Nucleation of superconductivity in a film in a stepped magnetic field

The linearized Ginzburg–Landau operator H = −∂²/∂x² + (−i∂/∂y − A(x))² acts in the continuum strip, with ∂ψ/∂x = 0 at x = 0 and ψ = 0 at x = 2. The field B = A′ is 0 for 0 < x < 1.5 and 0.5 for 1.5 < x < 2, and A(0) = 0. Enclose E, the bottom of the spectrum.

Bounds are rounded outwards (lower ones down, upper ones up), and the least values of G and the parabolas' minima are rounded down. Gaps come from the printed numbers.

Here A = 0 and ½x − 0.75 in turn. For ψ = e^(iky)f(x), the potential for f is (A − k)², with lowest level E(k).

From above, take f = 6 − x − x² on 0 < x < 2.
x | ∫f² | ∫f′² | ∫Af² | ∫A²f²
0 to 1.5 | 1287/40 | 21/2 | 0 | 0
1.5 to 2 | 107/120 | 61/6 | 221/3840 | 79/13440
The best k is ⟨A⟩ ≈ 0.0017, with energy 0.6250 + 0.0002 − 3e-6, so E ≤ 0.626.

At k = 0, for any continuous F, expanding ∫(f′ + Ff)² ≥ 0 bounds E(k) by the least of G = F′ − F² + A².
x | F | G | least
0 to 0.25 | 0.24x | 0.24 − 0.0576x² | 0.236
0.25 to 0.5 | 0.24x | 0.24 − 0.0576x² | 0.225
0.5 to 0.75 | −0.02 + 0.28x | 0.2796 + 0.0112x − 0.0784x² | 0.243
0.75 to 1 | −0.02 + 0.28x | 0.2796 + 0.0112x − 0.0784x² | 0.212
1 to 1.25 | −0.1 + 0.36x | 0.35 + 0.072x − 0.1296x² | 0.237
1.25 to 1.5 | −0.2 + 0.44x | 0.4 + 0.176x − 0.1936x² | 0.228
1.5 to 1.75 | −0.38 + 0.56x | 0.9781 − 0.3244x − 0.0636x² | 0.215
1.75 to 2 | −0.8 + 0.8x | 0.7225 + 0.53x − 0.39x² | 0.222
The boundary term has the right sign, as F(0) = 0 ≥ 0, so E(0) ≥ 0.212, against an uncertified estimate of 0.617.

A ranges from 0 to 0.25, and beyond those k the potential only rises. In between, E(k) − k² is a minimum of functions linear in k, so it's concave and lies above its chords. Fine step potentials bound E(k) at each node:
k | E(k) ≥ | parabola below E back to the last node (rounded) | its minimum
0 | 0.617 | – | –
0.25 | 0.678 | k² − 0.0060k + 0.6170 | 0.616 at 0.003
The weakest stretch, 0 to 0.25, gives E ≥ 0.616.

Finite elements at k = 0.002 give E ≤ 0.6170073. With each E(k) bounded to five places:
nodes | weakest k | lower | gap/max abs(B) | seconds
2 | 0.002 | 0.6169975 | 2.0e-5 | 0.04
With 2 nodes, the parabolas stay above the unrounded upper bound outside [0, 0.25], so any minimizing k lies there.

At k = 0.002, ⟨x⟩ ≈ 0.59, ⟨(A − k)²⟩ ≈ 1.56e-4 and E″ ≈ 2.0, and the regions hold 0.9751 and 0.0249 of the state (uncertified).